A ground-state mean from energy bounds: a multi-spin Ising model in a transverse field on an infinite ladder with crossed diagonals

Each site has a spin ½ with Pauli matrices X, Y, Z, and a string is a product of these. H is the sum of h over all shifts of the site numbers by multiples of 2. Its ground-state energy is e₀ for each copy of h. Enclose ⟨O⟩ in any ground state that those shifts leave unchanged, for
  (a) h = −2Z₁Z₂Z₃ − 2Z₁Z₂Z₄ − 2Z₁Z₃Z₄ − 2Z₂Z₃Z₄ − X₁ − X₂
    O = Z₁Z₂Z₃ + Z₁Z₂Z₄ + Z₁Z₃Z₄ + Z₂Z₃Z₄
  (b) h = −2Z₁Z₂Z₃ − 2Z₁Z₂Z₄ − 2Z₁Z₃Z₄ − 2Z₂Z₃Z₄ − X₁ − X₂
    O = X₁ + X₂
  (c) h = −3Z₁Z₂Z₃ − 3Z₁Z₂Z₄ − 3Z₁Z₃Z₄ − 3Z₂Z₃Z₄ − 2X₁ − 2X₂
    O = X₁ + X₂
  (d) h = −Z₁Z₂Z₃ − Z₁Z₂Z₄ − 2Z₁Z₃Z₄ − 2Z₂Z₃Z₄ − X₁ − X₂
    O = X₁

Bounds are rounded outwards (lower ones down, upper ones up). Percentages come from the rounded numbers as printed.

(a) For an upper bound, take the uniform mixture with Z₁Z₂Z₃ = Z₁Z₂Z₄ = 1, repeated every two sites. Only products of the fixed strings have nonzero means, so ⟨Z₁Z₃Z₄⟩ = ⟨Z₂Z₃Z₄⟩ = 1, ⟨X₁⟩ = ⟨X₂⟩ = 0. This gives ⟨h⟩ = −2 − 2 − 2 − 2 = −8.

From here on, consider only states that H's shifts leave unchanged, so that a string and its shifts have the same mean. If K = h + λO has ⟨K⟩ ≥ L in every such state, then in a ground state λ⟨O⟩ is at least L minus the trial energy.

For λ = 1, K = −Z₁Z₂Z₃ − Z₁Z₂Z₄ − Z₁Z₃Z₄ − Z₂Z₃Z₄ − X₁ − X₂. On any set of mutually anticommuting strings P, Σ⟨P⟩² ≤ 1, because the operator Σ⟨P⟩P has the mean Σ⟨P⟩² and squares to that same number. These inequalities can be added with weights. The weighted sets
  1 × {Z₁Z₂Z₃, X₁}
  1 × {Z₁Z₂Z₄, X₂}
  1 × {Z₁Z₃Z₄, X₁}
  1 × {Z₂Z₃Z₄, X₂}
add up to ⟨Z₁Z₂Z₃⟩² + ⟨Z₁Z₂Z₄⟩² + ⟨Z₁Z₃Z₄⟩² + ⟨Z₂Z₃Z₄⟩² + 2⟨X₁⟩² + 2⟨X₂⟩² ≤ 4. By Cauchy–Schwarz, with each squared coupling divided by its coefficient in that sum,
  ⟨K⟩² ≤ 4·(1 + 1 + 1 + 1 + 1/2 + 1/2) = 20,
so ⟨O⟩ ≥ (−√20 + 8) ≥ 3.527.

From above we keep the trivial ⟨O⟩ ≤ 4.

Hence 3.527 ≤ ⟨O⟩ ≤ 4.000, which is 5.9% of [−4, 4]. Numerically (uncertified, on a ring of 12 sites) ⟨O⟩ ≈ 3.958.

(b) For an upper bound, take the uniform mixture with Z₁Z₂Z₃ = Z₁Z₂Z₄ = 1, repeated every two sites. Then ⟨Z₁Z₃Z₄⟩ = ⟨Z₂Z₃Z₄⟩ = 1, ⟨X₁⟩ = ⟨X₂⟩ = 0. This gives ⟨h⟩ = −2 − 2 − 2 − 2 = −8.

For λ = 1, K = −2Z₁Z₂Z₃ − 2Z₁Z₂Z₄ − 2Z₁Z₃Z₄ − 2Z₂Z₃Z₄. The weighted sets
  1 × {Z₁Z₂Z₃}
  1 × {Z₁Z₂Z₄}
  1 × {Z₁Z₃Z₄}
  1 × {Z₂Z₃Z₄}
add up to ⟨Z₁Z₂Z₃⟩² + ⟨Z₁Z₂Z₄⟩² + ⟨Z₁Z₃Z₄⟩² + ⟨Z₂Z₃Z₄⟩² ≤ 4. By Cauchy–Schwarz,
  ⟨K⟩² ≤ 4·(4 + 4 + 4 + 4) = 64,
so ⟨O⟩ ≥ (−√64 + 8) ≥ 0.000.

For λ = −1, K = −2Z₁Z₂Z₃ − 2Z₁Z₂Z₄ − 2Z₁Z₃Z₄ − 2Z₂Z₃Z₄ − 2X₁ − 2X₂. The weighted sets
  1 × {Z₁Z₂Z₃, X₁}
  1 × {Z₁Z₂Z₄, X₂}
  1 × {Z₁Z₃Z₄, X₁}
  1 × {Z₂Z₃Z₄, X₂}
add up to ⟨Z₁Z₂Z₃⟩² + ⟨Z₁Z₂Z₄⟩² + ⟨Z₁Z₃Z₄⟩² + ⟨Z₂Z₃Z₄⟩² + 2⟨X₁⟩² + 2⟨X₂⟩² ≤ 4. By Cauchy–Schwarz,
  ⟨K⟩² ≤ 4·(4 + 4 + 4 + 4 + 4/2 + 4/2) = 80,
so ⟨O⟩ ≤ (√80 − 8) ≤ 0.945.

Hence 0.000 ≤ ⟨O⟩ ≤ 0.945, which is 24% of [−2, 2]. Numerically ⟨O⟩ ≈ 0.168.

(c) For an upper bound, take the uniform mixture with Z₁Z₂Z₃ = Z₁Z₂Z₄ = 1, repeated every two sites. Then ⟨Z₁Z₃Z₄⟩ = ⟨Z₂Z₃Z₄⟩ = 1, ⟨X₁⟩ = ⟨X₂⟩ = 0. This gives ⟨h⟩ = −3 − 3 − 3 − 3 = −12.

For λ = 2, K = −3Z₁Z₂Z₃ − 3Z₁Z₂Z₄ − 3Z₁Z₃Z₄ − 3Z₂Z₃Z₄. The weighted sets
  1 × {Z₁Z₂Z₃}
  1 × {Z₁Z₂Z₄}
  1 × {Z₁Z₃Z₄}
  1 × {Z₂Z₃Z₄}
add up to ⟨Z₁Z₂Z₃⟩² + ⟨Z₁Z₂Z₄⟩² + ⟨Z₁Z₃Z₄⟩² + ⟨Z₂Z₃Z₄⟩² ≤ 4. By Cauchy–Schwarz,
  ⟨K⟩² ≤ 4·(9 + 9 + 9 + 9) = 144,
so ⟨O⟩ ≥ (−√144 + 12)/2 ≥ 0.000.

For λ = −3, K = −3Z₁Z₂Z₃ − 3Z₁Z₂Z₄ − 3Z₁Z₃Z₄ − 3Z₂Z₃Z₄ − 5X₁ − 5X₂. The weighted sets
  1 × {Z₁Z₂Z₃, X₁}
  1 × {Z₁Z₂Z₄, X₂}
  1 × {Z₁Z₃Z₄, X₁}
  1 × {Z₂Z₃Z₄, X₂}
add up to ⟨Z₁Z₂Z₃⟩² + ⟨Z₁Z₂Z₄⟩² + ⟨Z₁Z₃Z₄⟩² + ⟨Z₂Z₃Z₄⟩² + 2⟨X₁⟩² + 2⟨X₂⟩² ≤ 4. By Cauchy–Schwarz,
  ⟨K⟩² ≤ 4·(9 + 9 + 9 + 9 + 25/2 + 25/2) = 244,
so ⟨O⟩ ≤ (√244 − 12)/3 ≤ 1.207.

Hence 0.000 ≤ ⟨O⟩ ≤ 1.207, which is 30% of [−2, 2]. Numerically ⟨O⟩ ≈ 0.227.

(d) For an upper bound, take the state (unnormalized, with Z = 1 on ↑), repeated every two sites:
  |↑↑⟩ on sites 1 and 2, with ⟨X₁⟩ = ⟨X₂⟩ = 0, ⟨Z₁⟩ = ⟨Z₂⟩ = ⟨Z₁Z₂⟩ = 1
A term's mean is the product of its parts' means in the blocks. This gives ⟨h⟩ = −1 − 1 − 2 − 2 = −6.

For λ = 1, K = −Z₁Z₂Z₃ − Z₁Z₂Z₄ − 2Z₁Z₃Z₄ − 2Z₂Z₃Z₄ − X₂. The weighted sets
  1 × {Z₁Z₂Z₃, X₂}
  1 × {Z₁Z₂Z₄, X₂}
  2 × {Z₁Z₃Z₄, X₄}
  2 × {Z₂Z₃Z₄, X₂}
add up to ⟨Z₁Z₂Z₃⟩² + ⟨Z₁Z₂Z₄⟩² + 2⟨Z₁Z₃Z₄⟩² + 2⟨Z₂Z₃Z₄⟩² + 6⟨X₂⟩² ≤ 6. By Cauchy–Schwarz,
  ⟨K⟩² ≤ 6·(1 + 1 + 4/2 + 4/2 + 1/6) = 37,
so ⟨O⟩ ≥ (−√37 + 6) ≥ −0.083.

For λ = −2, K = −Z₁Z₂Z₃ − Z₁Z₂Z₄ − 2Z₁Z₃Z₄ − 2Z₂Z₃Z₄ − 3X₁ − X₂. The weighted sets
  2 × {Z₁Z₂Z₃, X₁}
  2 × {Z₁Z₂Z₄, X₁}
  4 × {Z₁Z₃Z₄, X₁}
  3 × {Z₂Z₃Z₄, X₂}
  1 × {Z₂Z₃Z₄, X₃}
add up to 2⟨Z₁Z₂Z₃⟩² + 2⟨Z₁Z₂Z₄⟩² + 4⟨Z₁Z₃Z₄⟩² + 4⟨Z₂Z₃Z₄⟩² + 9⟨X₁⟩² + 3⟨X₂⟩² ≤ 12. By Cauchy–Schwarz,
  ⟨K⟩² ≤ 12·(1/2 + 1/2 + 4/4 + 4/4 + 9/9 + 1/3) = 52,
so ⟨O⟩ ≤ (√52 − 6)/2 ≤ 0.606.

Hence −0.083 ≤ ⟨O⟩ ≤ 0.606, which is 34% of [−1, 1]. Numerically ⟨O⟩ ≈ 0.113.